A wire network of seven cells at flux 1/8 per square

· 1 2 ·
1 1 3 ·
1 1 4 4
5 6 7 ·

Equal digits mark the unit squares of one cell, and thin wires follow the cells' outlines. With f = 1/8 flux quanta per square, bound the lowest eigenvalue λ of (−i d/ds − a)², where a is the vector potential along a wire and junctions are Kirchhoff. In a superconductor, λ sets the Little–Parks shift of Tc.

Bounds are rounded outwards (lower ones down, upper ones up). Percentages come from the printed bounds.

From the picture's lower left corner, the junctions are at A(2, 4), B(2, 3), C(3, 3), D(2, 2), E(3, 2), F(0, 1), G(1, 1), H(2, 1), I(3, 1), J(1, 0), K(2, 0). A ring of length P whose flux is δ from an integer costs at least (2πδ/P)². Share out each wire's kinetic energy among rings:

cells enclosed | wires | P | flux | level | share | share×level ≥
1 | AB AF BD DH FG GH | 10 | 5/8 | 9π²/1600 | 2/5 | 0.0222
2 | AB AC BC | 4 | 1/8 | π²/256 | 2/5 | 0.0154
3 | BC BD CE DE | 4 | 1/8 | π²/256 | 1/5 | 0.0077
5 | FG FJ GJ | 4 | 1/8 | π²/256 | 2/5 | 0.0154
6 | GH GJ HK JK | 4 | 1/8 | π²/256 | 1/10 | 0.0038
2, 3 | AB AC BD CE DE | 6 | 1/4 | π²/144 | 1/10 | 0.0068
3, 4 | BC BD CE DH EI HI | 8 | 3/8 | 9π²/1024 | 1/5 | 0.0173
4, 7 | DE DH EI HK IK | 8 | 3/8 | 9π²/1024 | 3/10 | 0.0260
5, 6 | FG FJ GH HK JK | 6 | 1/4 | π²/144 | 1/10 | 0.0068
6, 7 | GH GJ HI IK JK | 6 | 1/4 | π²/144 | 3/10 | 0.0205
1, 2, 3, 4, 5, 6 | AC AF CE EI FJ HI HK JK | 16 | 11/8 | 9π²/4096 | 1/10 | 0.0021
1, 2, 3, 4, 5, 6, 7 | AC AF CE EI FJ IK JK | 16 | 3/2 | π²/256 | 2/5 | 0.0154

No wire's shares may exceed 1 in all, and each wire collects share×level from every ring through it. The phase θ is for later.

wire | cells beside it | ℓ | θ = 2πf∫x dy | share used | cost per probability
AB | 1, 2 | 1 | −π/2 | 9/10 | 0.0222 + 0.0154 + 0.0068 = 0.0444
AC | 2 | 2 | −3π/4 | 1 | 0.0154 + 0.0068 + 0.0021 + 0.0154 = 0.0397
AF | 1 | 5 | −π/4 | 9/10 | 0.0222 + 0.0021 + 0.0154 = 0.0397
BC | 2, 3 | 1 | 0 | 4/5 | 0.0154 + 0.0077 + 0.0173 = 0.0404
BD | 1, 3 | 1 | −π/2 | 9/10 | 0.0222 + 0.0077 + 0.0068 + 0.0173 = 0.0540
CE | 3 | 1 | −3π/4 | 1 | 0.0077 + 0.0068 + 0.0173 + 0.0021 + 0.0154 = 0.0493
DE | 3, 4 | 1 | 0 | 3/5 | 0.0077 + 0.0068 + 0.0260 = 0.0405
DH | 1, 4 | 1 | −π/2 | 9/10 | 0.0222 + 0.0173 + 0.0260 = 0.0655
EI | 4 | 3 | −π | 1 | 0.0173 + 0.0260 + 0.0021 + 0.0154 = 0.0608
FG | 1, 5 | 1 | 0 | 9/10 | 0.0222 + 0.0154 + 0.0068 = 0.0444
FJ | 5 | 2 | 0 | 1 | 0.0154 + 0.0068 + 0.0021 + 0.0154 = 0.0397
GH | 1, 6 | 1 | 0 | 9/10 | 0.0222 + 0.0038 + 0.0068 + 0.0205 = 0.0533
GJ | 5, 6 | 1 | −π/4 | 4/5 | 0.0154 + 0.0038 + 0.0205 = 0.0397
HI | 4, 7 | 1 | 0 | 3/5 | 0.0173 + 0.0205 + 0.0021 = 0.0399
HK | 6, 7 | 1 | −π/2 | 3/5 | 0.0038 + 0.0260 + 0.0068 + 0.0021 = 0.0387
IK | 7 | 2 | −3π/4 | 1 | 0.0260 + 0.0205 + 0.0154 = 0.0619
JK | 6 | 1 | 0 | 1 | 0.0038 + 0.0068 + 0.0205 + 0.0021 + 0.0154 = 0.0486

The cheapest wire bounds the whole, so λ ≥ 0.0387, set by HK. From above, London's trial state has constant modulus. If its phase winds (1, 0, 0, 0, 0, 0, 0) times around the cells, its loop currents 2πj obey Kirchhoff's equations, with lengths as resistances and winding − flux as the source:

10j₁ − j₂ − j₃ − j₄ − j₅ − j₆ = 1 − 5/8
−j₁ + 4j₂ − j₃ = −1/8
−j₁ − j₂ + 4j₃ − j₄ = −1/8
−j₁ − j₃ + 6j₄ − j₇ = −1/4
−j₁ + 4j₅ − j₆ = −1/8
−j₁ − j₅ + 4j₆ − j₇ = −1/8
−j₄ − j₆ + 4j₇ = −1/8

Thus j ≈ (0.0128, −0.0413, −0.0529, −0.0582, −0.0413, −0.0532, −0.0591), and Σj×(right side) ≈ 0.050325. Times 4π², over the total length 26, this gives λ ≤ 0.07642. The windings (1, 0, 0, 1, 0, 0, 0) give the next-lowest value, 0.1900.

Solving on each wire gives an exact count. The levels below k² number Σ⌊kℓ/π⌋ plus the negative pivots of the Hermitian matrix with diagonal Σ cot kℓ and off-diagonals −Σexp(iθ)/sin kℓ.

Here every kℓ is below π, so only the pivots count.

k | pivots, A to K | count
0.2639 | 5.67, 8.51, 5.63, 8.52, 3.04, 5.10, 8.22, 9.74, 4.23, 4.37, 0.0032 | 0
0.264 | 5.67, 8.51, 5.63, 8.52, 3.04, 5.10, 8.22, 9.74, 4.23, 4.37, −0.0039 | 1

The count gives 0.069643 ≤ λ ≤ 0.069696. The rings reach 56% of that upper bound, and London's exceeds it by 9.6%.

The three methods at this and other fields:

flux f | rings' bound, best shares | λ | London's bound | windings
1/16 | 0.0291 | 0.0488 to 0.0489 | 0.0553 | (0, 0, 0, 0, 0, 0, 0)
1/8 | 0.0417 | 0.069643 to 0.069696 | 0.0765 | (1, 0, 0, 0, 0, 0, 0)
3/16 | 0.0503 | 0.114 to 0.115 | 0.167 | (1, 0, 0, 1, 0, 0, 0)
1/4 | 0.0625 | 0.155 to 0.156 | 0.243 | (2, 0, 0, 1, 0, 0, 0)
3/8 | 0.0385 | 0.178 to 0.179 | 0.334 | (2, 0, 0, 1, 0, 1, 0)
1/2 | 0.0784 | 0.190 to 0.191 | 0.409 | (2, 1, 0, 1, 1, 0, 1)